Delsarte–Yudin bounds for 14 particles on the sphere S² with the double-Gaussian potential exp(−2.5r²) − 0.25 exp(−0.625r²)

N = 14 classical particles lie on the unit sphere in ℝ³, and r is the chord between two. The energy E sums exp(−2.5r²) − 0.25 exp(−0.625r²) over all 91 pairs, and E₀ is its minimum. Particles may coincide.

Bounds are rounded outwards (lower ones down, upper ones up). Gaps and the slack on the trial come from the printed bounds.

Write exp(−2.5r²) − 0.25 exp(−0.625r²) as f(t), with t = x·y = 1 − r²/2. The zonal polynomials of S² are P₁ = t, P₂ = (3t² − 1)/2, P₃ = (5t³ − 3t)/2, P₄ = (35t⁴ − 30t² + 3)/8, P₅ = (63t⁵ − 70t³ + 15t)/8, … By the addition theorem, each structure factor S_k = 1 + (1/7) Σ_pairs P_k(t) is a sum of squares. For h = Σ c_k P_k,
E = 98 c₀ − 7 h(1) + Σ_pairs (f − h) + 7 Σ_(k≥1) c_k S_k,
so E₀ ≥ 98 c₀ − 7 h(1) if h ≤ f and c₁, c₂, … ≥ 0. Numerically f = 0.00820 + 0.136 P₁ + 0.218 P₂ + 0.186 P₃ + 0.113 P₄ + 0.0550 P₅ + 0.0224 P₆ + 0.00791 P₇ + 0.00246 P₈ + … No coefficient with 1 ≤ k ≤ 20 is below −10⁻⁵.

Linear programs find h, and interval arithmetic proves h ≤ f. The dual optimum (uncertified) gives a particle w partners at each contact point t, and its first negative S_k shows the least degree worth trying next.
degree | t (w) with w ≥ 0.01 | f(t) | lower bound | next S_k ≤ −0.002 (k ≤ 30) | seconds
1 | 0.261 (13) | −0.074 | −6.78 | S₂ = −4.2 | 0.01
2 | −1 (2.5), 0.328 (10.5) | −0.02, −0.073 | −5.73 | S₃ = −5.8 | <0.01
3 | −0.626 (6.2), 0.426 (6.8) | −0.032, −0.065 | −4.514 | S₄ = −2.7 | 0.04
4 | −1 (1.3), −0.4 (6.2), 0.5 (5.5) | −0.02, −0.043, −0.052 | −4.027 | S₅ = −1.5 | 0.04
5 | −0.857 (2.6), −0.267 (5.4), 0.524 (5.1) | −0.024, −0.05, −0.045 | −3.9048 | S₈ = −0.80 | 0.04
8 | −1 (0.25), −0.825 (2.5), −0.258 (5.2), 0.525 (5) | −0.02, −0.025, −0.05, −0.045 | −3.9017 | S₉ = −1.5 | 0.04
11 | −1 (0.13), −0.868 (2.1), −0.425 (2.8), −0.154 (3.1), 0.529 (4.9) | −0.02, −0.024, −0.041, −0.056, −0.044 | −3.8921 | S₁₆ = −0.023 | 0.04
16 | −1 (0.13), −0.868 (2.1), −0.711 (0.02), −0.424 (2.8), −0.154 (3), 0.529 (4.9) | −0.02, −0.024, −0.029, −0.041, −0.056, −0.044 | −3.8921 | S₁₇ = −0.022 | 0.05
30 | −0.998 (0.13), …, −0.446 (1.9), −0.356 (1.1), −0.148 (2.9), 0.529 (4.9) | −0.021, …, −0.04, −0.045, −0.056, −0.044 | −3.8920 | – | 0.07

The best of 300 descents has, numerically, the point group D6d, 2 kinds of site (12 + 2) and the Delaunay coordinations 5 (×12), 6 (×2). Its pairs lie at t = −1 (×1), −0.893 (×12), −0.595 (×6), −0.450 (×12), −0.203 (×12), −0.196 (×12), 0.450 (×12), 0.488 (×12), 0.601 (×12), where f = −0.02048, −0.02338, −0.03372, −0.04009, −0.05315, −0.05353, −0.06175, −0.05455, −0.01565 (at the unrounded t). Its S_k start 0, 0.0089, 0, 0.015, 0, 2.5, 3.1, 0.0078. Its verified energy gives −3.8920 ≤ E₀ ≤ −3.8479. Random positions average 0.747, so the correlation energy (the amount that the upper bound saves) is 4.595. Relative to the correlation energy, the gap is 64% at degree 1, 41% at 2, 14% at 3, 3.9% at 4, 1.2% at 5, 1.2% at 8, 0.96% at 11, 0.96% at 16 and 0.96% at 30.

A short certificate is exactly
h = −0.00947 + 0.088 P₁ + 0.1533 P₂ + 0.1183 P₃ + 0.0551 P₄ + 0.0139 P₅ + 0.0019 P₈ + 0.0019 P₉ + 0.0007 P₁₀,
with h ≤ f proved on 18 subintervals. It has h(1) = 0.42363 against f(1) = 0.75, so E₀ ≥ −3.8935. Its slack on the trial is 0.0456. From unrounded values, the S_k supply 38.9% of that, including S₂ (20.9%), S₄ (13.0%) and S₉ (3.3%). The table shares out the rest, assigning the trial's pairs to the nearest local minimum of f − h.
t | P₁, P₂, P₃, P₄, P₅, P₈, P₉, P₁₀ | f | h | pairs | share of slack
−1 | −1, 1, −1, 1, −1, 1, −1, 1 | −0.02048 | −0.02057 | 1 | 0.2%
−0.879 | −0.879, 0.659, −0.379, 0.089, 0.162, −0.38, 0.268, −0.105 | −0.02379 | −0.02379 | 12 | 0.2%
−0.422 | −0.422, −0.233, 0.445, −0.154, −0.239, −0.242, 0.229, 0.034 | −0.04145 | −0.04146 | 18 | 1.5%
−0.189 | −0.189, −0.446, 0.267, 0.247, −0.297, −0.013, −0.254, 0.103 | −0.05394 | −0.05397 | 24 | 2.0%
0.529 | 0.529, −0.08, −0.423, −0.332, 0.023, 0.01, −0.233, −0.244 | −0.04386 | −0.04387 | 36 | 57.2%

The same h gives E₀ ≥ −0.004735N² − 0.211815N for every N.
N | lower | upper
12 | −3.2237 | −3.1966
13 | −3.5539 | −3.4815
14 | −3.8935 | −3.8479
15 | −4.2426 | −4.1738
16 | −4.602 | −4.496